Pairing of 4 active electrons in levels of a ring: quasi-spin bounds

Above one frozen level, the model keeps four levels (m=±1, m=±2, m=±3, m=±4) at ε = 0, 3, 8, 15 (in model units), with room for Ω = 2, 2, 2, 2 time-reversed pairs. All 4 electrons are paired (seniority 0). With p_j pairs in level j, and S₊ = Σ S_j₊ creating a pair in any state,
H = 6 p₂ + 16 p₃ + 30 p₄ − G S₊S₋, G = 10.
Bound the lowest energy E in this sector.

Bounds are rounded outwards (lower ones down, upper ones up), and the terms that go into them to the safe side. Gaps come from the printed numbers, unless stated otherwise.

The levels are quasi-spins 1, 1, 1, 1, with S_j₊S_j₋ = p_j(Ω_j − p_j + 1). The Fermi sea p = (2, 0, 0, 0) gives E ≤ 0 − 10·(2·1) = −20. The total quasi-spin is ≤ 4, so its Casimir gives S₊S₋ ≤ 2·7 = 14 and E ≥ 0 − 10·14 = −140. The state φ that attains 14 fills each level to 1/4, and has energy (1/4)·104 − 140 ≤ −114.0.

Cauchy–Schwarz. With weights w = 0.292, 0.268, 0.237, 0.203 of sum 1, S₊S₋ ≤ Σ S_j₊S_j₋/w_j, so H ≥ Σ f_j(p_j) with convex f_j:
f₁ = −(10/0.292) p(3 − p), increments −68.5, 0
f₂ = 6 p − (10/0.268) p(3 − p), increments −68.6, 6.0
f₃ = 16 p − (10/0.237) p(3 − p), increments −68.4, 16.0
f₄ = 30 p − (10/0.203) p(3 − p), increments −68.5, 30.0
The 2 smallest increments end at −68.5 (next: −68.5) and give p = (0, 1, 0, 1), so E ≥ 0 − 68.63 + 0 − 68.53 ≥ −137.2.

Pair vibrations (RPA). Close the lowest level, with two pairs and energy 0. Let b = S_j₋/√Ω_j above and S_j₊/√Ω_j below. Then b†b is at most the number of excitations and [b, b†] ≤ 1, so Bogoliubov's sum of squares for true bosons, if stable, still bounds H from below. Give the bosons the coupling 0.62, and bound the other 9.38 of G by the Casimir. The modes solve
2/z + 2/(6 − z) + 2/(16 − z) + 2/(30 − z) = 1/0.62.
At z = 2.38 the left side is at most 0.8404 + 0.5525 + 0.1469 + 0.0725 < 1/0.62, so this chemical potential is stable, and the root below that is ≤ 2.38. Its shift from the closed level gives the zero-point energy, so E ≥ 0 − (2.38 − 0) − 9.38·14 ≥ −133.7.

Two-level pieces. Write H as a sum of three pieces, each with one step of the spectrum and a share of G, so that E is at least the sum of their minima. With q pairs above level k, a piece is tridiagonal in q, for two quasi-spins that Perron–Frobenius makes maximal.
k | piece | quasi-spins | q | lowest ≥
1 | 6 q − 2.2 S₊S₋ | 1, 3 | 0 to 2 | −22.53
2 | 10 q − 3.8 S₊S₋ | 2, 2 | 0 to 2 | −44.60
3 | 14 q − 4 S₊S₋ | 3, 1 | 0 to 2 | −50.68
Piece 1 has diagonal (−4.4, −11.6, −10) and off-diagonal −2.2·(√12, √20). Shifted by 22.53, its pivots are 18.1, 7.73, 0.0016 > 0.
Piece 2 has diagonal (−22.8, −20.4, −2.8) and off-diagonal −3.8·(√24, √24). Shifted by 44.60, its pivots are 21.8, 8.30, 0.060 > 0.
Piece 3 has diagonal (−40, −18, 20) and off-diagonal −4·(√20, √12). Shifted by 50.68, its pivots are 10.7, 2.72, 0.026 > 0.
Summing all three, E ≥ −117.81.

Barta. No off-diagonal element of H is positive, so E is at least the least local energy Hψ/ψ of any ψ > 0. With the amplitude Π x_j^p_j on each placement of the 2 pairs, Hψ/ψ = Σ 2ε_j p_j − G[2 + (Σ p_j/x_j)(Σ (Ω_j − p_j) x_j)]. For x = 1, 0.9195, 0.8107, 0.6955, the five lowest of the 10 fillings p and the highest are
(2, 0, 0, 0): 0 − 10·(2 + 2·4.8514) ≥ −117.028
(0, 2, 0, 0): 12 − 10·(2 + 2.1751·5.0124) ≥ −117.025
(0, 0, 2, 0): 32 − 10·(2 + 2.46701·5.23) ≥ −117.025
(0, 0, 0, 2): 60 − 10·(2 + 2.87563·5.4604) ≥ −117.021
(1, 1, 0, 0): 6 − 10·(2 + 2.08755·4.9319) ≥ −116.956
(1, 0, 0, 1): 30 − 10·(2 + 2.43782·5.1559) ≥ −115.692
So E ≥ −117.028.

The projected BCS state (S₁₊ + 0.92 S₂₊ + 0.81 S₃₊ + 0.69 S₄₊)²|0⟩/2! has a squared norm of about 15.4, the t² coefficient of (1 + t)² (1 + 0.8464 t)² (1 + 0.6561 t)² (1 + 0.4761 t)². It has ⟨p⟩ ≈ 0.645, 0.563, 0.453, 0.340 and, from unrounded values, Σ 2ε_j⟨p_j⟩ ≤ 20.8047 and ⟨S₊S₋⟩ ≥ 13.74476, so E ≤ 20.8047 − 10·13.74476 ≤ −116.642. Barta's least and greatest local energies Hψ/ψ for a converged ψ > 0 (10 components, 10 ms) give −116.644 ≤ E ≤ −116.643, with ⟨p⟩ ≈ 0.643, 0.563, 0.453, 0.340. That upper bound is a gain of 96.643 on the sea, of which this projected state misses 0.0010%.

The column G = 10 gives the gap from each lower bound above to −116.643, as a share of that gain. The other two use their own gains, and retuned, unrounded bounds.
method | G = 2.5 | G = 10 | G = 40 | time
Casimir | 133% | 24% | 5.6% | <1 ms
Cauchy–Schwarz | 43% | 21% | 18% | 10 ms
bosons | 45% | 18% | 4.2% | 60 ms
two-level pieces | 21% | 1.2% | 0.067% | 20 ms
Barta | 6.6% | 0.40% | 0.024% | 10 ms